Bounds on the magnetization curve of the spin-1/2 Heisenberg antiferromagnet on a bond-depleted square lattice, J = (1/4, 1/3, 1)

Spins 1/2 sit on an infinite square lattice with 1/4 of its bonds removed. Its 2D cell has four sites (A, B1, B2, C), and B1(1,0) is B1 shifted by (1,0) cells. Each cell's six bonds form three symmetry classes:
class 1, J₁ = 1/4: B1–C, B2–C (making three-site paths)
class 2, J₂ = 1/3: A–B1(1,0), A–B2(−1,1) (making three-site paths)
class 3, J₃ = 1: A–B1, A–B2(0,1) (making three-site paths)
H = Σ J Sᵢ·Sⱼ − h Σ Sᶻᵢ counts each bond once, with ħ = 1. Bound the ground-state energy per site e at every h ≥ 0, and the field h* at which all spins become polarized.

Decimal bounds and ranges are rounded outwards (lower ends down, upper ends up). Gaps and the trial energy's size come from the rounded bounds.

Let c₁, c₂, c₃ be the mean of ⟨S·S⟩ over each class, and m that of ⟨Sᶻ⟩, which by site letter is m = (1/4)m(A) + (1/2)m(B) + (1/4)m(C). Then e = (1/8)c₁ + (1/6)c₂ + (1/2)c₃ − hm. A piece with total spin T has Tᶻ ≤ T, so any rising line under its levels, plotted against T, is an operator inequality in Tᶻ. Averaged over the piece's symmetry copies, it holds for these means in any state. S₁, S₂, … are a piece's spins as listed, and a sum of spins shares its letter with its quantum number.

The bond B1–C has levels −3/4, 1/4 at T = 0, 1, so c₁ ≥ max[−3/4, m(B) + m(C) − 3/4].
The bond A–B1(1,0) likewise gives c₂ ≥ max[−3/4, m(A) + m(B) − 3/4].
The bond A–B1 likewise gives c₃ ≥ max[−3/4, m(A) + m(B) − 3/4].
(a) On the three-arm star {A, B1, B1(1,0), B2(0,1)}, K = S₂+S₃+S₄ and T = S₁+K give S₁·K = (1/2)T(T+1) − (1/2)K(K+1) − 3/8. Its lowest level for each T is −3/4, −5/4, 3/4 at T = 0, 1, 2, and Tᶻ averages to m(A) + 3m(B). So
  c₂ + 2c₃ ≥ max[−5/4, 2m(A) + 6m(B) − 13/4].
(b) On the two-arm star {A, B1, B2(0,1)}, K = S₂+S₃ and T = S₁+K give S₁·K = (1/2)T(T+1) − (1/2)K(K+1) − 3/8. Its lowest level for each T is −1, 1/2 at T = 1/2, 3/2, and Tᶻ averages to m(A) + 2m(B). So
  2c₃ ≥ max[−1, (3/2)m(A) + 3m(B) − 7/4].
(c) On the square {A, A(1,0), B1(1,0), B2(0,1)} (opposite corners first), K = S₁+S₂, L = S₃+S₄ and T = K+L give K·L = (1/2)T(T+1) − (1/2)L(L+1) − (1/2)K(K+1). Its lowest level for each T is −2, −1, 1 at T = 0, 1, 2, and Tᶻ averages to 2m(A) + 2m(B). So
  2c₂ + 2c₃ ≥ max[−2, 2m(A) + 2m(B) − 2, 4m(A) + 4m(B) − 3].

Minimizing e under these, with c₁ ≤ 1/4, c₂ ≤ 1/4, c₃ ≤ 1/4, |m(A)| ≤ 1/2, |m(B)| ≤ 1/2 and |m(C)| ≤ 1/2, gives a broken line:
h | optimal c₁, c₂, c₃ | optimal m(A), m(B), m(C) | e ≥
0 to 1/2 | −3/4, −1/4, −1/2 | 0, 1/4, −1/4 | −37/96 − (1/16)h
1/2 to 11/8 | 0, −1/4, −1/2 | 0, 1/4, 1/2 | −7/24 − (1/4)h
11/8 to 121/72 | 7/44, −17/44, −19/44 | −5/22, 9/22, 1/2 | −25/96 − (3/11)h
121/72 to 77/36 | 5/36, −11/36, −1/4 | 1/18, 7/18, 1/2 | −137/864 − (1/3)h
above 77/36 | 1/4, 1/4, 1/4 | 1/2, 1/2, 1/2 | 19/96 − (1/2)h
As e is concave in h, and its slope is at least −1/2, only the corners need proof, each by a positive combination of the inequalities:
  h = 0: e = (1/8)c₁ + (1/6)(c₂ + 2c₃) + (1/6)c₃ ≥ −3/32 − 5/24 − 1/12 = −37/96
  h = 1/2: e = (1/8)(c₁ − m(B) − m(C)) + (1/8)(c₃ − m(A) − m(B)) + (1/6)(c₂ + 2c₃) + (1/24)c₃ ≥ −3/32 − 3/32 − 5/24 − 1/48 = −5/12
  h = 11/8: e = (7/32)(−m(C)) + (1/8)(c₁ − m(B) − m(C)) + (1/24)(c₂ + 2c₃) + (7/96)(4c₃ − 3m(A) − 6m(B)) + (1/8)(c₂ + c₃ − m(A) − m(B)) ≥ −7/64 − 3/32 − 5/96 − 49/192 − 1/8 = −61/96
  h = 121/72: e = (85/288)(−m(C)) + (1/8)(c₁ − m(B) − m(C)) + (1/72)(c₂ + 2c₃ − 2m(A) − 6m(B)) + (23/288)(4c₃ − 3m(A) − 6m(B)) + (11/72)(c₂ + c₃ − m(A) − m(B)) ≥ −85/576 − 3/32 − 13/288 − 161/576 − 11/72 = −23/32
  h = 77/36: e = (59/144)(−m(C)) + (1/8)(c₁ − m(B) − m(C)) + (11/72)(c₂ − m(A) − m(B)) + (1/72)(c₂ + 2c₃ − 2m(A) − 6m(B)) + (17/144)(4c₃ − 3m(A) − 6m(B)) ≥ −59/288 − 3/32 − 11/96 − 13/288 − 119/288 = −251/288

Trial states give upper bounds. In the cone state the spins have azimuth 0° at A, 180° at B1, 180° at B2, 0° at C in every cell, and one polar angle θ. So e ≤ −(19/96) sin²θ + (19/96) cos²θ − (1/2)h cos θ, which is least at cos θ = (12/19)h, up to 1.
State 1 has A and C down and the rest up: c₁ = −1/4, c₂ = −1/4, c₃ = −1/4 and m = 0, so e ≤ −19/96.
State 2 has A down and the rest up: c₁ = 1/4, c₂ = −1/4, c₃ = −1/4 and m = 1/4, so e ≤ −13/96 − (1/4)h.
State 3 has all spins up: c₁ = 1/4, c₂ = 1/4, c₃ = 1/4 and m = 1/2, so e ≤ 19/96 − (1/2)h.

The pieces are added one at a time below. Gaps are relative to 0.197, the size of the trial energy at h = 0. The last column is what the inequalities allow once e is at most the trial energy, before that is rounded.
h | e ≥ from bonds | with (a) | with (b) | with (c) | e ≤ | gap | m over its saturated value
0 | −0.594 | −0.428 | −0.386 | −0.386 | −0.197 (state 1) | 96% | ≤ 0.62
0.5 | −0.594 | −0.428 | −0.417 | −0.417 | −0.260 (state 2) | 80% | ≤ 0.75
1 | −0.719 | −0.560 | −0.553 | −0.542 | −0.385 (state 2) | 80% | ≤ 0.86
1.5 | −0.844 | −0.705 | −0.691 | −0.670 | −0.553 (cone) | 59% | 0.27 to 1.00
2 | −0.969 | −0.851 | −0.832 | −0.826 | −0.802 (state 3) | 12% | 0.53 to 1.00

Above h = 77/36 the lower bound equals the polarized state's energy, so h* ≤ 77/36. The cone is lower than that state up to h = 19/12. Small tilts εu, with u = 9, −5, −5, 1 on A, B1, B2, C, do better. As Σ(uᵢ − uⱼ)² is 72, 392 and 392 by class, they change a cell's energy by ε²/2 times hΣSᵢuᵢ² − ΣJSᵢSⱼ(uᵢ − uⱼ)² = 66h − 811/6, which is negative for h < 811/396. So 2.047 ≤ h* ≤ 2.139.